Consistent marginals for the spin-1 compass J₁–J₂ chain with single-ion anisotropy

Each site n ∈ ℤ has a spin Sₙ of length 1 (ħ = 1), and

H = Σₙ [SˣₙSˣₙ₊₁ + 1.5 SᶻₙSᶻₙ₊₂ − (Sᶻₙ)²].

Bound the ground-state energy per site, e, by requiring a cluster's density matrix to look translation invariant.

Gaps and percentages come from the printed, rounded numbers.

On S₁S₂S₃, sharing each term equally among its copies gives

K = (1/2) (Sˣ₁Sˣ₂ + Sˣ₂Sˣ₃) + (3/2) Sᶻ₁Sᶻ₃ − (1/3) [(Sᶻ₁)² + (Sᶻ₂)² + (Sᶻ₃)²],

whose translates add up to H. The sectors of K begin at −2.6254 for even parity of the number of steps down from all spins up and −2.347 for odd. The lowest is a root of 72λ⁴ + 192λ³ − 58λ² − 164λ + 23. So e ≥ −2.6254 (bounds are verified and rounded outwards). Averaged over translations, the true state has the same reduced density matrix (marginal) on S₁S₂ and S₂S₃, and minimizing ⟨K⟩ under that condition raises the bound to −2.5586. To see what matters, each row below requires one more operator to have the same mean on all its copies in the cluster. Each was picked for its gain and simplicity, from up to 13 tried at that step.

operator | copies' means in the previous optimal density matrix | e ≥ | part of the full gain so far
(Sˣₙ)² | 0.57, 1.00, 0.57 | −2.5690 | 84%
(Sᶻₙ)² | 0.978, 0.964, 0.978 | −2.5586 | 100%

The multipliers of these conditions add terms that cancel between translates. Rounded, they give the certificate

K′ = 0.5 Sˣ₁Sˣ₂ + 0.5 Sˣ₂Sˣ₃ + 1.5 Sᶻ₁Sᶻ₃ + 0.28 (Sᶻ₁)² − 1.56 (Sᶻ₂)² + 0.28 (Sᶻ₃)² − 0.06 (Sˣ₁)² + 0.12 (Sˣ₂)² − 0.06 (Sˣ₃)².

The sectors of K′ begin at −(53 + 3√626)/50 ≈ −2.5612 for even parity and −1.870 for odd. So e ≥ −2.5612. The last row's −2.5586 uses the multipliers before rounding, in a separate certificate.

On S₁…S₄, equal shares give −2.54991, and equal marginals on S₁S₂S₃ and S₂S₃S₄ give −2.54016.

operator | copies' means in the previous optimal density matrix | e ≥ | part of the full gain so far
(Sᶻₙ)²(Sᶻₙ₊₁)² | 0.976, 0.967, 0.976 | −2.54141 | 87%
SˣₙSˣₙ₊₁ | −0.095, −0.123, −0.095 | −2.54016 | 100%

Rounded, the multipliers of these conditions give

K″ = 0.4 Sˣ₁Sˣ₂ + 0.2 Sˣ₂Sˣ₃ + 0.4 Sˣ₃Sˣ₄ + 0.75 Sᶻ₁Sᶻ₃ + 0.75 Sᶻ₂Sᶻ₄ − 0.25 (Sᶻ₁)² − 0.25 (Sᶻ₂)² − 0.25 (Sᶻ₃)² − 0.25 (Sᶻ₄)² + 0.75 (Sᶻ₁)²(Sᶻ₂)² − 1.5 (Sᶻ₂)²(Sᶻ₃)² + 0.75 (Sᶻ₃)²(Sᶻ₄)².

The sectors of K″ begin at −2.54047 for even parity and −2.376 for odd. So e ≥ −2.54047. The last row's −2.54016 uses the multipliers before rounding, in a separate certificate.

Matrix-product states of bond dimension χ give e ≤ −2.53260 (χ = 2) and −2.53273 (χ = 4 to 32). The best product state found has −2.50000, so the correlation energy is about 0.03273. The table's three lower bounds impose no condition, equal means for the terms of H, and equal marginals. The gap from the third to −2.53273 is given relative to the correlation energy.

cluster | states | no condition | terms of H | marginals | gap | time
S₁S₂S₃ | 27 | −2.6254 | −2.608 | −2.5586 | 79% | 0.4 s
S₁…S₄ | 81 | −2.54991 | −2.54016 | −2.54016 | 23% | 0.05 s
S₁…S₅ | 243 | −2.544 | −2.5351 | −2.53318 | 1.4% | 2 s

Hence −2.53318 ≤ e ≤ −2.53273. The lower bound comes from the marginals on S₁…S₅, by a separate certificate that is not printed. On S₁…S₅, operators outside H close 81% of the gap left at −2.5351.

uncertified mean | optimum on 3 spins | on 5 | trial state
SˣₙSˣₙ₊₁ | −0.149 | −0.071 | −0.069
SᶻₙSᶻₙ₊₂ | −0.957 | −0.981 | −0.982
(Sᶻₙ)² | 0.974 | 0.991 | 0.991
(Sˣₙ)² | 0.556 | 0.517 | 0.516

The optimum has entropy 0.99 bits on S₁S₂S₃ but 2.11 on S₁S₂, a drop that no translation-invariant state can have. On S₁…S₅ the drop is 1.1 bits.

With coefficient g on O = (Sᶻₙ)², equal marginals within S₁…S₄ and freshly optimized trial states with χ ≤ 16 give:

g | e ≥ | e ≤ | product state | gap | ⟨O⟩ at the optimum | in the trial state
−0.25 | −1.809 | −1.791 | −1.750 | 44% | 0.963 | 0.986
−0.5 | −2.051 | −2.037 | −2.000 | 38% | 0.973 | 0.988
−1 | −2.54016 | −2.53273 | −2.50000 | 23% | 0.984 | 0.991
−1.5 | −3.0338 | −3.0288 | −3.0000 | 17% | 0.989 | 0.993
−2 | −3.5293 | −3.5258 | −3.5000 | 14% | 0.992 | 0.995